²⁸Na in the d5/2–s1/2–d3/2 shell model with a contact force, spin 2

²⁸Na is modelled as three protons and nine neutrons outside an inert ¹⁶O core, in the finite basis of the orbits 0d5/2, 1s1/2 and 0d3/2 at ε = 0, 0.9 and 5.1 MeV. They interact only through the contact force −C b³ δ(r₁ − r₂), for oscillator orbitals of length b, with C = 100 MeV for pairs of isospin 0 and 80 MeV for isospin 1. Bound E, the lowest of the 1,084 levels with spin I = 2.

Bounds are rounded outwards (lower ones down, upper ones up). Gaps come from the printed numbers, and each set of other percentages is rounded to sum to 100%, counting any unlisted rest.

Diagonal elements of the interaction V, in MeV:
d5/2–d5/2, J = 0…5: −4.00, −2.71, −0.91, −1.52, −0.38, −2.38
d5/2–s1/2, J = 2, 3: −0.79, −1.98 (T = 0) and −0.95, 0 (T = 1)
d5/2–d3/2, J = 1…4: −6.00, −2.38, −1.24, −2.38 (T = 0) and 0, −0.46, 0, −1.52 (T = 1)
s1/2–s1/2, J = 0, 1: −3.25, −4.07
s1/2–d3/2, J = 1, 2: −1.98, −1.19 (T = 0) and 0, −0.63 (T = 1)
d3/2–d3/2, J = 0…3: −2.67, −2.00, −0.53, −2.00
Between J = 0 pairs in d5/2, s1/2, d3/2, V ≈ [−4.00, −1.37, −3.27; −1.37, −3.25, −1.12; −3.27, −1.12, −2.67].

Average over all determinants of protons (d5/2)³, neutrons (d5/2)⁶ (s1/2)² (d3/2)¹. Pair counts times means of the unrounded V, isospin 0 then 1, are 10.5·(−2.143) + 25.5·(−0.800) for d5/2–d5/2, 3·(−1.488) + 15·(−0.397) for d5/2–s1/2, 1.5·(−2.500) + 7.5·(−0.667) for d5/2–d3/2, 1·(−3.254) for s1/2–s1/2 and 2·(−0.397) for s1/2–d3/2. With Σε = 6.9, this centroid, taken without regard to spin, is −59.22.

H is the sum over 66 pairs of V + (ε₁ + ε₂)/11, whose lowest eigenvalues, with their (J, T), are at least −8.947 (1, 0), −7.107 (0, 1), −3.550 (3, 0), −3.270 (2, 0) and −3.097 (1, 0). So E ≥ 66·(−8.947) ≥ −590.51. By Yang's bound one pair state holds at most 12·14/(2·24) = 7/2 pairs, so filling the multiplets gives E ≥ (21/2)·(−8.947) + (21/2)·(−7.107) + (49/2)·(−3.550) + (35/2)·(−3.270) + 3·(−3.097) ≥ −322.06.

Minimizing ⟨H⟩ over two-body density matrices that obey necessary conditions gives a lower bound. Coupled to good angular momentum, the matrix has 63 entries, with ⟨I²⟩ = 6 (which fixes the spin only on average) and ⟨T²⟩ ≥ 12. D, Q and G require ⟨O†O⟩ ≥ 0 for O = aa, a†a† and a†a, and T1 and T2 require ⟨O†O + OO†⟩ ≥ 0 for a†a†a† and a†a†a, in blocks labelled by the rank and isospin of O. Where a row's optimum clearly violates a block not yet imposed, one is named. The last row gives up isospin averaging, to fix exactly Z = 3 valence protons.
conditions | blocks, largest size | E ≥ | gap | violated eigenvalue | time
D | 10, 5 | −321.14 | 3207% | G(1, 0): −11 | 20 ms
DQ | 20, 5 | −310.91 | 3078% | G(1, 0): −4.8 | 30 ms
DG | 22, 8 | −94.50 | 345% | Q(3, 0): −0.052 | 50 ms
DQG | 32, 8 | −93.93 | 338% | T2(3/2, 1/2): −0.35 | 60 ms
+T1 | 45, 22 | −85.46 | 231% | T2(1/2, 1/2): −0.16 | 0.1 s
+T2 | 60, 66 | −78.88 | 148% | – | 0.8 s
+sharp Z | 64, 130 | −72.48 | 67% | – | 14 s
From above, diagonalization (5,052 states, 0.4 s) gives −67.14. So −72.48 ≤ E ≤ −67.14 MeV, with the lower bound from the +sharp Z row, whose own certificate isn't printed. Gaps to that upper bound are shares of 7.92 MeV, the trial state's gain below the centroid.

In the trial state, the DQG certificate's squares make up its gap of 26.79 MeV (G 92%, Q 5%, D 3%). Of its 12 G blocks, these matter most. Listed, from unrounded values, are the lowest eigenvalue at the DQ optimum, the MeV lost if the block is dropped, its squares' value in the trial state, and the main transitions in its leading square.
block | eigenvalue | loss | value | transitions
(1, 0) | −4.79 | 30 | 3.14 | 48% d3/2→d5/2, 19% s1/2→s1/2, 15% d3/2→d3/2
(3, 0) | −3.28 | 11 | 3.20 | 42% d3/2→d5/2, 29% d5/2→d5/2, 16% d3/2→d3/2
(1, 1) | −1.86 | 7.3 | 7.57 | 35% d3/2→d5/2, 27% d5/2→d3/2, 25% d5/2→d5/2
(2, 0) | −4.03 | 4.1 | 1.84 | 49% d3/2→d5/2, 21% d3/2→s1/2, 11% s1/2→d3/2
(2, 1) | −0.98 | 1.7 | 4.95 | 25% s1/2→d5/2, 20% d3/2→s1/2, 15% d5/2→d5/2
(0, 1) | −1.21 | 0.61 | 1.52 | 88% s1/2→s1/2, 9% d5/2→d5/2
(4, 1) | −0.42 | 0.14 | 2.15 | 50% d3/2→d5/2, 30% d5/2→d3/2, 20% d5/2→d5/2
(4, 0) | −2.15 | 0.013 | 0.13 | 82% d5/2→d5/2, 12% d3/2→d5/2, 6% d5/2→d3/2

The orbits' occupations (uncertified), and the number of pairs in the fullest J = 0 isotriplet:
optimum | d5/2 | s1/2 | d3/2 | pairs
DQ | 6.00 | 2.00 | 4.00 | 37.07
DQG | 6.20 | 2.07 | 3.73 | 1.59
+T1 | 7.00 | 2.23 | 2.78 | 1.68
+T2 | 7.71 | 2.27 | 2.02 | 2.19
diagonalization | 7.88 | 2.41 | 1.71 | 2.05

The lowest level of each of these spins, with the same H, has these two lower bounds and upper bound:
I | DQG | +T2, proton number fixed exactly | E ≤
0 | −94.63 | −73.39 | −65.22
1 | −94.41 | −73.10 | −67.97
2 | −93.93 | −72.48 | −67.14
3 | −93.21 | −71.52 | −66.67
4 | −92.20 | −70.13 | −66.47
5 | −90.84 | −68.27 | −63.48
6 | −89.19 | −65.93 | −62.16
These figures can't order I = 0, 2, 3, 4 or 5 against I = 1. Above the I = 1 level, I = 6 lies at 2.04 to 10.94 MeV.